Rydberg blockade on a 13-site patch of the kagome lattice, at detuning Δ = 1

13 atoms sit on a triangular grid of spacing 1 (dots are empty):
 .   1   2   .   3
   .   4   .   5
 .   6   7   8   .
   9   .  10   .
11   .  12  13   .
A radius of 1.3 blockades 16 pairs: 1–2, 1–4, 2–4, 3–5, 4–6, 4–7, 5–8, 6–7, 6–9, 7–8, 7–10, 8–10, 9–11, 10–12, 10–13, 12–13. No such pair may be doubly excited. In units of half the Rabi frequency, H = −Σ σˣᵢ − Δk on the allowed configurations, where k counts excited atoms and Δ = 1. Bound the lowest energy E₀.

Bounds, including those on Hψ/ψ, ⟨k⟩ and the cliques' levels, are rounded outwards (lower ones down, upper ones up). Widths come from the printed bounds.

Keeping the blockade only inside the cliques {1,2,4}, {3,5}, {6,7}, {8}, {9,11}, {10,12,13} enlarges the space, which can only lower the energy. Each clique is then a superatom whose drive grows as √size, with lowest level −(1 + √(1 + 4×3))/2 > −2.303, −(1 + √(1 + 4×2))/2 = −2 and −(1 + √(1 + 4×1))/2 > −1.619, so E₀ ≥ −2×2.303 − 3×2 − 1.619 = −12.225.

Off-diagonal elements are ≤ 0, so E₀ ≥ min Hψ/ψ for any ψ > 0 (Barta). The N(k) configurations with k excitations leave at most F(k) atoms free to be excited. Take ψ = 0.93ᵏ. Then Hψ/ψ (last column) is lowest for an excited set that leaves the most free:
k | N | such a set | its free atoms | F | −k/0.93 − k − 0.93F ≥
0 | 1 | {} | {1…13} | 13 | −12.09
1 | 13 | {3} | {1,2,4,6…13} | 11 | −12.31
2 | 62 | {3,11} | {1,2,4,6,7,8,10,12,13} | 9 | −12.53
3 | 136 | {1,3,11} | {6,7,8,10,12,13} | 6 | −11.81
4 | 137 | {1,3,6,11} | {8,10,12,13} | 4 | −12.03
5 | 52 | {1,3,6,8,11} | {12,13} | 2 | −12.24
6 | 4 | {1,3,6,8,11,12} | {} | 0 | −12.46
So this ψ gives E₀ ≥ −12.53. From above, ψ = 0.95ᵏ weights the rows by N×0.9025ᵏ ≈ 1, 11.7, 50.5, 100, 90.9, 31.1, 2.16. The unrounded weights give ⟨k⟩ ≥ 3.287, so E₀ ≤ −(1 + 2/0.95)⟨k⟩ ≤ −10.20.

Now let ψ be any function of k. Barta gives E₀ ≥ −12.11 if every ratio r(k) = ψ(k+1)/ψ(k) has F(k)r(k) ≤ 12.11 − k − k/r(k−1). Rounding each down:
  r(0) = 12.11/13 → 0.931
  r(1) = (12.11 − 1 − 1/0.931)/11 → 0.912
  r(2) = (12.11 − 2 − 2/0.912)/9 → 0.879
  r(3) = (12.11 − 3 − 3/0.879)/6 → 0.949
  r(4) = (12.11 − 4 − 4/0.949)/4 → 0.973
  r(5) = (12.11 − 5 − 5/0.973)/2 → 0.985
and finally 12.11 − 6 − 6/0.985 ≈ 0.019 ≥ 0. This is a tridiagonal eigenproblem with squared off-diagonals (k+1)F(k) = 13, 22, 27, 24, 20, 12. Rayleigh's upper bound replaces F(k) by its mean (k+1)N(k+1)/N(k), giving 13, 2²×62/13 ≈ 19.1, 3²×136/62 ≈ 19.7, 4²×137/136 ≈ 16.1, 5²×52/137 ≈ 9.49, 6²×4/52 ≈ 2.77.

Or each excited atom brings its own factor:
atoms | neighbours | factor | true occupation ≈
3, 11 | 3: {5} | 1.19 | 0.65
1, 2, 12, 13 | 1: {2,4} | 0.95 | 0.31
5, 9 | 5: {3,8} | 0.74 | 0.05
6, 8 | 6: {4,7,9} | 1.19 | 0.55
4, 10 | 4: {1,2,6,7} | 0.42 | 0.02
7 | 7: {4,6,8,10} | 0.61 | 0.05
Of the 405 configurations, none is worse than the first of these three:
  none excited, all free: −4×0.95 − 4×1.19 − 2×0.42 − 2×0.74 − 0.61 ≥ −11.490
  {1,3,6,8,11,12} excited, none free: −6 − 2/0.95 − 4/1.19 ≥ −11.467
  {1,5,6,10,11} excited, none free: −5 − 1/0.95 − 1/0.74 − 2/1.19 − 1/0.42 ≥ −11.466
So E₀ ≥ −11.490, against −12.53 with one factor.

Barta's and Rayleigh's bounds, each optimized separately, with parameters counted after symmetry and widths relative to the 4.7223 that driving provably gains below −6:
  ψ(k), from the two tridiagonal eigenvalues (6 parameters): [−12.1059, −10.2402], 40%
  a factor per excited atom (6 parameters): [−11.4720, −10.7029], 16%
  × a function of k (11 parameters): [−11.1664, −10.7068], 9.7%
  × a factor per free atom (15 parameters): [−10.7964, −10.7207], 1.6%
  × pair factors at distance 2 in the blockade graph (19 parameters): [−10.7806, −10.7209], 1.3%
  eigenvector (all 405 configurations): [−10.7224, −10.7223]

Eigenvectors also give E₀ ≥ −9.8097 at Δ = 0.75 and −11.727 at 1.25. By concavity in Δ, the ground state's ⟨k⟩ lies between 4(10.7223 − 9.8097) = 3.6504 and 4(11.727 − 10.7223) = 4.0188.